The vorticity at which a superconducting ring nucleates in a non-uniform field

The linearized Ginzburg–Landau operator H = (−i∇ − A)² acts on the continuum ring 2/3 < r < 1, with ∂ψ/∂r = 0 at r = 2/3 and ∂ψ/∂r = −2ψ at r = 1. The field is B = 8 − 4r², in the hole too, plus a line of 2/3 flux quanta at the centre, so A_φ = (2/3)/r + 4r − r³. Which angular factor e^(imφ) has the lowest level E, and what is E?

Bounds are rounded outwards (lower ones down, upper ones up). Gaps come from the printed numbers.

The enclosed flux is Φ = 2/3 + 4r² − r⁴ quanta, and sector m has the potential (m − Φ)²/r². Since 182/81 ≤ Φ ≤ 11/3, any m < 2 or m > 4 has a higher potential everywhere than the nearer of those two, and can't be lowest. Put r = 2/3 + (1/3)x and call the radial function f(x). For f > 0 obeying the boundary conditions, a sector's lowest level lies within the range of Hf/f (Barta). When its numerator and denominator are expanded in x^j(1 − x)^(n − j), with n the larger degree, Hf/f is a weighted mean of the ratios of their coefficients. Numerical solutions suggest separating the sectors at 6.8.

m = 3: Hf = [−(26244 + 26244x + 6561x²)f″ − (13122 + 6561x)f′ + (3721 − 13664x + 11080x² + 3664x³ − 1526x⁴ − 416x⁵ + 40x⁶ + 16x⁷ + x⁸)f]/(2916 + 2916x + 729x²), with f′(1) = −(2/3)f(1) and f′(0) = 0.
  f = 41 − 11x² − 2x³ + 2x⁴, f′ = −22x − 6x² + 8x³,
  Hf/f = (729929 + 620756x + 465837x² − 323648x³ − 359628x⁴ − 106848x⁵ + 33258x⁶ + 15612x⁷ − 2619x⁸ − 1088x⁹ + 37x¹⁰ + 30x¹¹ + 2x¹²)/(119556 + 119556x − 2187x² − 37908x³ − 8019x⁴ + 4374x⁵ + 1458x⁶).
The ratios are 729929/119556 ≈ 6.11, 9379904/1554228 ≈ 6.04, 55469467/9203625 ≈ 6.03, 199060682/32818122 ≈ 6.07, 481429800/78459354 ≈ 6.14, 824218488/132454926 ≈ 6.22, 1021098744/161868618 ≈ 6.31, 919336500/144247230 ≈ 6.37, 594871128/93011652 ≈ 6.40, 268653996/42315534 ≈ 6.35, 79950888/12892365 ≈ 6.20, 13972014/2361960 ≈ 5.92, 1071630/196830 ≈ 5.44, all below 6.8.

m = 2: Hf = [−(26244 + 26244x + 6561x²)f″ − (13122 + 6561x)f′ + (400 + 4480x + 13024x² + 2368x³ − 1688x⁴ − 416x⁵ + 40x⁶ + 16x⁷ + x⁸)f]/(2916 + 2916x + 729x²).
  f = 21 − 8x² + 2x³, f′ = −16x + 6x²,
  Hf/f = (428304 + 409008x + 86596x² − 103410x³ − 130680x⁴ − 1632x⁵ + 19080x⁶ + 288x⁷ − 1131x⁸ − 48x⁹ + 24x¹⁰ + 2x¹¹)/(61236 + 61236x − 8019x² − 17496x³ + 1458x⁵).
The ratios are 428304/61236 ≈ 6.99, 5120352/734832 ≈ 6.97, 27733396/3972321 ≈ 6.98, 89751474/12769893 ≈ 7.03, 192580776/27127548 ≈ 7.10, 287230320/39988566 ≈ 7.18, 303331608/41741082 ≈ 7.27, 226401804/30854196 ≈ 7.34, 116818605/15828048 ≈ 7.38, 39604383/5366898 ≈ 7.38, 7922043/1082565 ≈ 7.32, 706401/98415 ≈ 7.18, all above 6.8.

m = 4: Hf = [−(26244 + 26244x + 6561x²)f″ − (13122 + 6561x)f′ + (20164 − 31808x + 9136x² + 4960x³ − 1364x⁴ − 416x⁵ + 40x⁶ + 16x⁷ + x⁸)f]/(2916 + 2916x + 729x²).
  f = 4 − x², f′ = −2x,
  Hf/f = (133144 − 48500x + 42624x² + 51648x³ − 14592x⁴ − 6624x⁵ + 1524x⁶ + 480x⁷ − 36x⁸ − 16x⁹ − x¹⁰)/(11664 + 11664x − 2916x³ − 729x⁴).
The ratios are 133144/11664 ≈ 11.41, 1282940/128304 ≈ 10.00, 5597604/629856 ≈ 8.89, 14623920/1816668 ≈ 8.05, 25426656/3408075 ≈ 7.46, 30818664/4343382 ≈ 7.10, 26390124/3806109 ≈ 6.93, 15746400/2262816 ≈ 6.96, 6248988/872613 ≈ 7.16, 1484244/196830 ≈ 7.54, 159651/19683 ≈ 8.11, all above 6.8.

So the ground state has m = 3. Polynomials fitted to flatten Hf/f about the numerical energies, checked exactly, for it and for m = 2, which lies about 1.04 higher:
degree | E ≥ | E ≤ | m = 2 level ≥ | ≤ | E's gap/splitting | seconds
3 | 5.8 | 7.0 | 7.00 | 7.28 | 1.2 | 0.01
4 | 6.01 | 6.27 | 7.11 | 7.25 | 0.25 | 0.02
6 | 6.13370 | 6.13411 | 7.17274 | 7.17344 | 3.9e-4 | 0.02
8 | 6.133859 | 6.133921 | 7.173093 | 7.173105 | 6.0e-5 | 0.04
11 | 6.13388949 | 6.13388964 | 7.1730987471 | 7.1730987571 | 1.4e-7 | 0.05

The candidate sectors' lowest levels are about 7.173 (m = 2), 6.134 (m = 3) and 8.093 (m = 4).

The lowest sector as B is scaled, with the flux line fixed:
factor | m | lower | upper
0.3 | 1 | 6.0355 | 6.0356
0.55 | 2 | 5.9587 | 5.9588
0.85 | 3 | 6.3815 | 6.3816
1 | 3 | 6.1338 | 6.1339
1.1 | 3 | 6.1530 | 6.1531
So E is lower at factor 0.55 than at 0.3, although the field is stronger.